Exactly solvable pieces for the mixed-spin (3/2, 2) Heisenberg model on the dice lattice

Spins 3/2 (A sites) and 2 (B sites) sit on the infinite dice lattice (the dual of the tiling 3.6.3.6). Its 2D cell has three sites (A, B1, B2), and B1(1,0) is B1 shifted by (1,0) cells. Each cell's six bonds are equivalent, with J = 1: A–B1, A–B1(1,0), A–B1(0,1), A–B2, A–B2(−1,0), A–B2(0,−1).
H = Σ J Sᵢ·Sⱼ counts each bond once, with ħ = 1. Bound the ground-state energy per site, e.

Decimal bounds are rounded outwards (lower ones down, upper ones up). Gaps and percentages come from the printed numbers.

Let c be the mean of ⟨S·S⟩ over the bonds. There are 2 bonds per site, so e = 2c. An operator inequality on a small piece, averaged over its symmetry copies, constrains c in any state. Minimizing e under such constraints gives a lower bound. A piece's sites are numbered as listed, and a sum of spins shares its letter with its quantum number.

Single bonds allow −9/2 ≤ c ≤ 3 for spins 3/2 and 2, so e ≥ −9, with the optimum c = −9/2.

Stars.
(a) On the six-arm star {A, B1, B2, B1(1,0), B1(0,1), B2(−1,0), B2(0,−1)}, K = S₂+…+S₇ and T = S₁+K give S₁·K = (1/2)T(T+1) − (1/2)K(K+1) − 15/8, with minimum −39/2 at (K, T) = (12, 21/2) (next −18 at (11, 19/2), then −33/2 at (10, 17/2)). Its six bonds give 6c ≥ −39/2, which the last optimum's −27 violates.
By (a), e = (1/3)(6c) ≥ −13/2, now at c = −13/4.

Complete multipartite pieces.
(b) On the square {A, A(1,0), B2, B1(1,0)} (opposite corners first), K = S₁+S₂, L = S₃+S₄ and T = K+L give K·L = (1/2)T(T+1) − (1/2)L(L+1) − (1/2)K(K+1), with minimum −15 at (K, L, T) = (3, 4, 1) (next −13 at (3, 4, 2)). Its four bonds give 4c ≥ −15, which the last optimum's −13 satisfies.
They gain nothing, as c = −13/4 still satisfies the one inequality kept for these pieces.

Trial states give upper bounds.
Put B1 and B2 down and A up in every cell. Then 6 of 6 bonds are antiparallel, so c = −3 and e ≤ −6.
On each antiparallel bond, with i up and j down, now apply exp(−2iθ SˣᵢSʸⱼ), and write s = sin θ, u = cos θ. These gates commute, and a partner of spin S shortens a site's mean spin by u^(2S). Summing 2S over a site's partners gives m = 24 (A) and 9 (B1, B2). With g = uᵐ⁻¹, a gated bond's ⟨S·S⟩ is multiplied by gᵢgⱼ + s(gᵢ + gⱼ):
  c = −3u³¹ − 3su⁸ − 3su²³
At s = 0.06, c ≈ −3.1870 and e ≤ −6.3740.

Each row keeps the pieces above it, except in the last column. Gaps run from the exact fractions above to the −6.3740 of the gated state, relative to its magnitude.
pieces added | inequalities kept for these pieces (the strongest for each left side) | e ≥ | gap | e ≥ from these and single bonds
single bonds | 2 | −9.0000 | 41% | −9.0000
stars | 1 | −6.5000 | 2.0% | −6.5000
complete multipartite pieces | 1 | −6.5000 | 2.0% | −7.5000
The last column also rests on:
  for complete multipartite pieces, e = (1/2)(4c) ≥ −15/2

So −6.5000 ≤ e ≤ −6.3740.